⁶⁹Ga in the p3/2–f5/2–p1/2 shell model with a surface delta force

⁶⁹Ga is modelled as three protons and ten neutrons outside an inert ⁵⁶Ni core, in the finite basis of the orbits 1p3/2, 0f5/2 and 1p1/2 at ε = 0, 0.8 and 1.1 MeV. They interact only through the surface delta force −4πA δ(Ω₁₂), with all radial integrals set to 1 and A = 0.4 MeV. Bound the ground-state energy E, the lowest of 1,935 levels.

Bounds are rounded outwards (lower ones down, upper ones up). Gaps come from the printed numbers, and each set of other percentages is rounded to sum to 100%, counting any unlisted rest.

Diagonal elements of the interaction V, in MeV:
p3/2–p3/2, J = 0…3: −0.80, −0.48, −0.16, −0.48
p3/2–f5/2, J = 1…4: −1.44, −0.57, −0.30, −0.57 (T = 0) and 0, −0.14, 0, −0.46 (T = 1)
p3/2–p1/2, J = 1, 2: −0.80, −0.48 (T = 0) and 0, −0.32 (T = 1)
f5/2–f5/2, J = 0…5: −1.20, −0.65, −0.27, −0.37, −0.11, −0.57
f5/2–p1/2, J = 2, 3: −0.32, −0.80 (T = 0) and −0.48, 0 (T = 1)
p1/2–p1/2, J = 0, 1: −0.40, −0.40
Between J = 0 pairs in p3/2, f5/2, p1/2, V ≈ [−0.80, −0.98, −0.57; −0.98, −1.20, −0.69; −0.57, −0.69, −0.40].

Average over all determinants of protons (p3/2)³, neutrons (p3/2)⁴ (f5/2)⁶. Pair counts times means of the unrounded V, isospin 0 then 1, are 7.5·(−0.480) + 13.5·(−0.267) for p3/2–p3/2, 9·(−0.600) + 33·(−0.200) for p3/2–f5/2 and 15·(−0.240) for f5/2–f5/2. With Σε = 4.8, this centroid, which E can't exceed, is about −18.00.

H is the sum over 78 pairs of V + (ε₁ + ε₂)/12, whose lowest eigenvalues, with their (J, T), are at least −2.305 (0, 1), −2.304 (1, 0), −1.303 (1, 0) and −1.276 (2, 0). So E ≥ 78·(−2.305) ≥ −179.79. By Sasaki's bound one pair state holds at most (13 − 1)/2 = 6 pairs, so filling the multiplets gives E ≥ 18·(−2.305) + 18·(−2.304) + 18·(−1.303) + 24·(−1.276) ≥ −137.04.

Minimizing ⟨H⟩ over two-body density matrices that obey necessary conditions gives a lower bound. Coupled to good angular momentum, the matrix has 63 entries, with ⟨T²⟩ ≥ 63/4. D, Q and G require ⟨O†O⟩ ≥ 0 for O = aa, a†a† and a†a, and T1 and T2 require ⟨O†O + OO†⟩ ≥ 0 for a†a†a† and a†a†a, in blocks labelled by the rank and isospin of O. Where a row's optimum clearly violates a block not yet imposed, one is named. The last row gives up isospin averaging, to fix exactly Z = 3 valence protons.
conditions | blocks, largest size | E ≥ | gap | violated eigenvalue | time
D | 10, 5 | −179.79 | 5384% | G(1, 0): −6.5 | 30 ms
DQ | 20, 5 | −131.78 | 3757% | G(1, 0): −4.5 | 60 ms
DG | 22, 8 | −31.20 | 347% | Q(1, 0): −0.13 | 0.1 s
DQG | 32, 8 | −29.71 | 297% | T2(3/2, 1/2): −0.26 | 0.1 s
+T1 | 45, 22 | −26.73 | 196% | T2(1/2, 1/2): −0.12 | 0.3 s
+T2 | 60, 66 | −24.13 | 108% | – | 1 s
+sharp Z | 64, 130 | −22.15 | 41% | – | 21 s
From above, Hartree–Fock (0.2 s) gives −19.68 and diagonalization (1,935 states, 0.3 s) gives −20.95. So −22.15 ≤ E ≤ −20.95 MeV, with the lower bound from the +sharp Z row, whose own certificate isn't printed. Gaps to that upper bound are shares of 2.95 MeV, the trial state's gain below the centroid.

In the trial state, the DQG certificate's squares make up its gap of 8.76 MeV (G 77%, Q 23%, D under 1%). Of its 12 G blocks, these matter most. Listed, from unrounded values, are the lowest eigenvalue at the DQ optimum, the MeV lost if the block is dropped, its squares' value in the trial state, and the main transitions in its leading square (where that is well determined).
block | eigenvalue | loss | value | transitions
(1, 0) | −4.49 | 9.6 | 0.64 | 56% f5/2→p3/2, 14% p1/2→p1/2, 12% p3/2→p3/2
(3, 0) | −4.37 | 4.3 | 0.67 | 33% p1/2→f5/2, 28% f5/2→f5/2, 22% f5/2→p1/2
(2, 0) | −4.37 | 2.5 | 0.52 | 40% f5/2→p3/2, 16% p1/2→p3/2, 11% p1/2→f5/2
(2, 1) | −1.13 | 2.0 | 3.16 | 20% f5/2→p1/2, 20% p1/2→f5/2, 18% p1/2→p3/2
(1, 1) | −1.16 | 0.51 | 1.65 | 32% f5/2→p3/2, 27% p3/2→f5/2, 25% f5/2→f5/2
(0, 0) | 4.73 | 0.051 | 0.10 | –

The orbits' occupations (uncertified), and the number of pairs in the fullest J = 0 isotriplet, with I the total spin:
optimum | p3/2 | f5/2 | p1/2 | pairs | ⟨I²⟩
DQ | 4.68 | 6.32 | 2.01 | 55.24 | −573.1
DQG | 4.55 | 6.48 | 1.97 | 2.07 | 0.0
+T1 | 5.08 | 6.15 | 1.77 | 2.74 | 0.0
+T2 | 5.48 | 5.94 | 1.58 | 2.14 | 0.5
Hartree–Fock | 5.73 | 5.72 | 1.55 | 1.73 | 14.5
diagonalization | 5.90 | 5.55 | 1.55 | 2.15 | 3.8
The +T2 optimum is still no state, as an odd number of nucleons has ⟨I²⟩ ≥ 3/4.

With ⟨H⟩ ≤ −20.95 added, the last rung proves that the lowest state has, on average, 3.71 to 6.72 nucleons in p3/2, 4.38 to 7.79 in f5/2 and 0.29 to 3.05 in p1/2. So p3/2 holds at least 0.28 fewer than the 7 of simple filling.